Order of two Bloch levels at M in a hexagonal lattice with space group P6₃22

A particle in the infinite continuum has H = −∇² + V, with

V = 0.6 C₁ − C₂ − 0.5 C₃
C₁ = cos x + cos y + cos(x − y)
C₂ = [sin(2x − y) − sin(x − 2y) − sin(x + y)] cos z
C₃ = [sin x − sin y − sin(x − y)] sin 3z

The coordinates are the phases bᵢ·r of the cell's reciprocal basis, so ∇² = ∂x² + ∂x∂y + ∂y² + 0.25∂z², with energies in units of ħ²b₁²/2m. Reciprocal vectors G = (h, j, l) have integer entries, and |G|² = h² + hj + j² + 0.25l².

At Bloch vector k = (1/2, 0, 0), sector A is even under (x, y, z) → (−x, −x + y, −z) and (−x, −y, z + π). Sector B is odd under (−x, −x + y, −z) and (−x, −y, z + π). Bound their lowest levels, E_A and E_B, and Δ = E_B − E_A.

Bounds are rounded outwards (lower ones down, upper ones up), and each term in a sum's upper bound is rounded up. Percentages, and bounds on Δ for this V, come from the printed numbers.

Term by term V ≥ −(0.6×3 + 1×3 + 0.5×3) = −6.3, and subdividing the cell proves V ≥ v = −2.69.

Sector A has symmetrized waves of kinetic energy 0.25, 0.5, 0.75, …, of which ten are needed.

function | kinetic energy t | mean square
f₁ = cos(x/2) | 0.25 | 1/2
f₂ = cos(x/2 − y) | 0.75 | 1/2
f₃ = cos(3x/2 − y) + cos(x/2 + y) | 1.75 | 1
f₄ = sin(3x/2 − y) cos z − sin(x/2 + y) cos z | 2 | 1/2
f₅ = cos(3x/2) | 2.25 | 1/2
f₆ = sin(x/2) sin 3z | 2.5 | 1/4
f₇ = sin(3x/2 − 2y) cos z + sin(x/2 − 2y) cos z | 3.5 | 1/2
f₈ = sin(3x/2 − y) sin 3z + sin(x/2 + y) sin 3z | 4 | 1/2
f₉ = sin(3x/2) sin 3z | 4.5 | 1/4
f₁₀ = sin(5x/2 − y) cos z − sin(3x/2 + y) cos z | 5 | 1/2

C₁f₁ = (1/2) f₁ + f₂ + (1/2) f₃ + (1/2) f₅
C₂f₁ = (1/2) f₄ − (1/2) f₇ + (1/2) f₁₀
C₃f₁ = (1/2) f₆ − (1/2) f₈ + (1/2) f₉
Vf₁ = 0.3 f₁ + 0.6 f₂ + 0.3 f₃ − 0.5 f₄ + 0.3 f₅ − 0.25 f₆ + 0.5 f₇ + 0.25 f₈ − 0.25 f₉ − 0.5 f₁₀

So f₁ has energy θ = 0.25 + 0.3 = 0.55, and squared couplings (after normalization) w₂ = 0.6² = 0.36, w₃ = 0.3²×2 = 0.18, w₄ = 0.5² = 0.25, w₅ = 0.3² = 0.09, w₆ = 0.25²/2 = 0.03125, w₇ = 0.5² = 0.25, w₈ = 0.25² = 0.0625, w₉ = 0.25²/2 = 0.03125 and w₁₀ = 0.5² = 0.25. Orthogonal to f₁, H ≥ t + v ≥ 0.5 − 2.69 = −2.19. By the Schur complement, any E below −2.19 with Σ w/(t + v − E) ≤ θ − E is a lower bound. At E = −2.2 the sum is 0.36/0.26 + 0.18/1.26 + 0.25/1.51 + 0.09/1.76 + 0.03125/2.01 + 0.25/3.01 + 0.0625/3.51 + 0.03125/4.01 + 0.25/4.51 ≤ 1.385 + 0.143 + 0.166 + 0.052 + 0.016 + 0.084 + 0.018 + 0.008 + 0.056 = 1.928, and θ − E = 2.75, so E_A ≥ −2.2. Temple's inequality gives nothing from f₁, since −2.19, the bound on the sector's second level, doesn't exceed θ. V averages 0 in f₂, so f₁ + u f₂ has energy (0.55 + 1.2 u + 0.75 u²)/(1 + u²), and u = −0.85 gives E_A ≤ 0.05.

Sector B starts at t = 0.25, 0.5, 1, …, of which ten are needed.

function | t | mean square
g₁ = sin(x/2) | 0.25 | 1/2
g₂ = sin(3x/2 − y) + sin(x/2 + y) | 1.75 | 1
g₃ = cos(3x/2 − y) cos z − cos(x/2 + y) cos z | 2 | 1/2
g₄ = sin(3x/2) | 2.25 | 1/2
g₅ = cos(x/2) sin 3z | 2.5 | 1/4
g₆ = cos(x/2 − y) sin 3z | 3 | 1/4
g₇ = cos(3x/2 − 2y) cos z − cos(x/2 − 2y) cos z | 3.5 | 1/2
g₈ = cos(3x/2 − y) sin 3z + cos(x/2 + y) sin 3z | 4 | 1/2
g₉ = cos(3x/2) sin 3z | 4.5 | 1/4
g₁₀ = cos(5x/2 − y) cos z − cos(3x/2 + y) cos z | 5 | 1/2

C₁g₁ = −(1/2) g₁ + (1/2) g₂ + (1/2) g₄
C₂g₁ = (1/2) g₃ + (1/2) g₇ − (1/2) g₁₀
C₃g₁ = (1/2) g₅ − g₆ + (1/2) g₈ − (1/2) g₉
Vg₁ = −0.3 g₁ + 0.3 g₂ − 0.5 g₃ + 0.3 g₄ − 0.25 g₅ + 0.5 g₆ − 0.5 g₇ − 0.25 g₈ + 0.25 g₉ + 0.5 g₁₀

Here θ = 0.25 − 0.3 = −0.05, and w₂ = 0.3²×2 = 0.18, w₃ = 0.5² = 0.25, w₄ = 0.3² = 0.09, w₅ = 0.25²/2 = 0.03125, w₆ = 0.5²/2 = 0.125, w₇ = 0.5² = 0.25, w₈ = 0.25² = 0.0625, w₉ = 0.25²/2 = 0.03125 and w₁₀ = 0.5² = 0.25. E must stay below 0.5 − 2.69 = −2.19. At E = −2.2 the sum is 0.18/1.26 + 0.25/1.51 + 0.09/1.76 + 0.03125/2.01 + 0.125/2.51 + 0.25/3.01 + 0.0625/3.51 + 0.03125/4.01 + 0.25/4.51 ≤ 0.143 + 0.166 + 0.052 + 0.016 + 0.050 + 0.084 + 0.018 + 0.008 + 0.056 = 0.593, and θ − E = 2.15, so E_B ≥ −2.2. Temple fails, as −2.19 ≤ θ. V averages 0 in g₃, so g₁ + u g₃ has energy (−0.05 − u + 2 u²)/(1 + u²), and u = 0.23 gives E_B ≤ −0.16.

So far −2.25 ≤ Δ ≤ 2.04, which leaves the order open. Now let P project on a sector's n functions of least kinetic energy, listed above or not. Ritz's upper bound ignores the rest. Schur's lower bound keeps the couplings to them, but lowers V to −2.69 among them. Aronszajn's lowers W = V + 2.69 ≥ 0 to WP(PWP)⁻¹PW, and also bounds the second level, which Temple's inequality needs.

sector | n | Ritz (upper) | Schur | Aronszajn | Temple | (upper − best lower)/splitting | time
A | 1 | 0.55 | −2.20 | −2.20 | no bound | 1946% | 4 ms
A | 3 | 0.05 | −1.76 | −1.70 | no bound | 1239% | 4 ms
A | 7 | −0.01 | −1.22 | −0.92 | no bound | 644% | 4 ms
A | 17 | −0.13 | −0.60 | −0.49 | no bound | 255% | 6 ms
A | 38 | −0.300 | −0.336 | −0.333 | −1.496 | 23% | 11 ms
A | 84 | −0.3210 | −0.3244 | −0.3242 | −0.5060 | 2.3% | 26 ms
A | 186 | −0.323569 | −0.323636 | −0.323634 | −0.330093 | 0.046% | 0.1 s
A | 276 | −0.3236226 | −0.3236276 | −0.3236275 | −0.3242612 | 0.0035% | 0.2 s
B | 1 | −0.05 | −2.20 | −2.20 | no bound | 1522% | 4 ms
B | 3 | −0.05 | −1.49 | −1.45 | no bound | 991% | 4 ms
B | 8 | −0.22 | −0.84 | −0.74 | no bound | 368% | 5 ms
B | 18 | −0.35 | −0.57 | −0.54 | −2.42 | 134% | 6 ms
B | 41 | −0.454 | −0.470 | −0.468 | −0.688 | 9.9% | 11 ms
B | 92 | −0.4634 | −0.4653 | −0.4652 | −0.5077 | 1.3% | 29 ms
B | 204 | −0.464897 | −0.464924 | −0.464923 | −0.466043 | 0.018% | 0.1 s
B | 273 | −0.4649160 | −0.4649211 | −0.4649210 | −0.4651780 | 0.0035% | 0.2 s

Hence −0.1412984 ≤ Δ ≤ −0.1412885, and B is lower. Among all the levels at this k (uncertified), E_A is band 3 and E_B is band 1.

First-order perturbation theory gives Δ = −0.6. Second order gives 0.55 − 0.36/0.5 − 0.18/1.5 − 0.25/1.75 − 0.09/2 − 0.03125/2.25 − 0.25/3.25 − 0.0625/3.75 − 0.03125/4.25 − 0.25/4.75 ≈ −0.6453 for A, which is provably too low, by about 228% of |Δ|. For B it gives −0.05 − 0.18/1.5 − 0.25/1.75 − 0.09/2 − 0.03125/2.25 − 0.125/2.75 − 0.25/3.25 − 0.0625/3.75 − 0.03125/4.25 − 0.25/4.75 ≈ −0.5708, which is provably too low, by about 75% of |Δ|.

With λV in place of V, the two unrounded second-order sums predict Δ ≈ −0.6 λ + 0.6745 λ².

λ | predicted | certified Δ
−1 | 1.27 | [0.320, 0.321]
0.25 | −0.108 | [−0.106, −0.105]
0.5 | −0.131 | [−0.141, −0.140]
1 | 0.0745 | [−0.142, −0.141]
2 | 1.50 | [−0.110, −0.109]
4 | 8.39 | [−0.075, −0.057]